SU(4) electrons at fillings 2/5, 2/3 and 5/3 of bilayer graphene's N = 2 Landau level, with Rytova–Keldysh screening

Electrons with four degenerate flavours on the infinite plane are confined to bilayer graphene's N = 2 Landau level, with ν particles per flux quantum. Lengths are in magnetic lengths ℓ, and energies in e²/ℓ. The sheet is polarizable, with screening length 0.4. The pair potential is v(r) = ∫₀^∞ exp(−z) dz/√(r² + 0.16z²), with transform v̂(k) = 2π/(k(1 + 0.4k)). The level's form factor is F = 1 − (1/2)x + (1/16)x², with x = k². We bound ε, the least interaction energy per particle less the uniform mean field, over all flavour states, in this projected model.

Bounds are rounded outwards: lower ones and their terms down, and upper ones (the trial states' energies) up. Gaps and percentages come from the printed numbers.

The guiding centres Rⱼ have a structure factor s = ⟨|Σⱼ exp(ik·Rⱼ)|²⟩/N ≥ 0, averaged over angles and without the mean density's peak. Write x = k² and [f] = ∫s f exp(−x/2) dx. A particle has on average aₘ = 2ν − 2(−1)ᵐ + [Lₘ] ≥ 0 partners of relative angular momentum m, with Laguerre's Lₘ(x). Swapping a pair's flavours gives −(−1)ᵐ, so the SU(4) generators' structure factor, also nonnegative, has moments [Lₘ]′ = 15/2 − (5/4)aₘ for even m and −15/2 + (3/4)aₘ for odd m. With U = (1 − (1/2)x + (1/16)x²)² v̂/(4π), ε = ε₀ + [U]/2, where ε₀ = −½∫U exp(−x/2) dx = −0.31046, rounded down. Since s ≥ 0, any W ≤ U has [W] ≤ [U], and any Y ≥ 0 has [Y] ≥ 0. A certificate is a W whose moment the constraints bound from below. Interval arithmetic proves each inequality for all x > 0.

ν = 2/5.
W = 0.0391675L₀ + 0.01959L₁ + 0.01271L₂ + 0.00449L₄ + 0.00053L₅ = 0.0764875 − 0.06562x + 0.04495x²/2 − 0.02326x³/6 + 0.00714x⁴/24 − 0.00053x⁵/120 ≤ U
Y = 0.00001L₀ ≥ 0

x | 0.5 | 1 | 2 | 2.7 | 4 | 6.7 | 9.4 | 15
U | 0.3231 | 0.1130 | 0.0141 | 0.0020 | 0 | 0.0197 | 0.2433 | 2.896
W | 0.0488 | 0.0298 | 0.0088 | 0.0020 | −0.0029 | 0.0196 | 0.2242 | 2.772
Y | 0.00001 | 0.00001 | 0.00001 | 0.00001 | 0.00001 | 0.00001 | 0.00001 | 0.00001

So [W] − [Y]′ = 0.07242 − 0.152975ν + 0.03918a₀ + 0.01959a₁ + 0.01271a₂ + 0.00449a₄ + 0.00053a₅, and ε ≥ −0.31046 + 0.00561 = −0.30485.

ν = 2/3. No short certificate was found that gains much.

ν = 5/3. No short certificate was found that gains much.

Upper bounds come from Hartree–Fock states with full flavours and one partly filled. Uniform occupation f of a flavour gives its particles fε₀.

State | ν = 2/5 | ν = 2/3 | ν = 5/3
uniform occupation | −0.1241 | −0.2069 | −0.2690
stripes | −0.2577 (period 4.6) | −0.2796 (period 4.8) | −0.2981 (period 4.8)
triangular Wigner crystal | −0.2725 | −0.2902 (of holes) | −0.3023 (of holes)
triangular crystal of 2-particle bubbles | −0.2635 | −0.2807 (of holes) | −0.2985 (of holes)
triangular crystal of 3-particle bubbles | −0.2432 | −0.2645 (of holes) | −0.2920 (of holes)
triangular crystal of 4-particle bubbles | −0.2181 | −0.2465 (of holes) | −0.2848 (of holes)

Optimized lower bounds follow, first from the pair constraints up to a given m, and last with one group of them left out.

Constraints | ν = 2/5 | ν = 2/3 | ν = 5/3 | Time
s ≥ 0 alone | −0.3105 | −0.3105 | −0.3105 | –
m ≤ 1 | −0.3104 | −0.3105 | −0.3105 | 0.04 s
m ≤ 3 | −0.3079 | −0.3105 | −0.3105 | 0.08 s
m ≤ 5 | −0.3048 | −0.3105 | −0.3105 | 0.08 s
m ≤ 7 | −0.3048 | −0.3102 | −0.3105 | 0.1 s
m ≤ 11 | −0.3048 | −0.3102 | −0.3105 | 0.1 s
m ≤ 15 | −0.3045 | −0.3102 | −0.3105 | 0.1 s
m ≤ 19 | −0.3045 | −0.3102 | −0.3105 | 0.2 s
m ≤ 18 without aₘ ≥ 0 | −0.3105 | −0.3105 | −0.3105 | –
m ≤ 19 without the flavour channel | −0.3045 | −0.3102 | −0.3105 | –

With gaps relative to the best trial energy:
At ν = 2/5, −0.3045 ≤ ε ≤ −0.2725 (12%); at maximal polarization, the pair constraints of the one partly filled flavour give ε ≥ −0.3041.
At ν = 2/3, −0.3102 ≤ ε ≤ −0.2902 (6.9%); at maximal polarization, the pair constraints of the one partly filled flavour give ε ≥ −0.3040.
At ν = 5/3, −0.3105 ≤ ε ≤ −0.3023 (2.7%); at maximal polarization, the pair constraints of the one partly filled flavour give ε ≥ −0.3079.

The first amplitudes at the relaxations' optima are uncertified, and 0 means under 0.0005. They're left out for ν = 2/3 and ν = 5/3.

m | 0 | 1 | 2 | 3 | 4 | 5 | 6 | 7
pseudopotential Vₘ | 0.535 | 0.426 | 0.355 | 0.294 | 0.262 | 0.231 | 0.209 | 0.192
ν = 2/5: aₘ with pair constraints | 0 | 0 | 0 | 2.71 | 0 | 0.25 | 3.76 | 0.20
in the best trial state | 0 | 0.59 | 0 | 2.01 | 0 | 2.12 | 0 | 1.28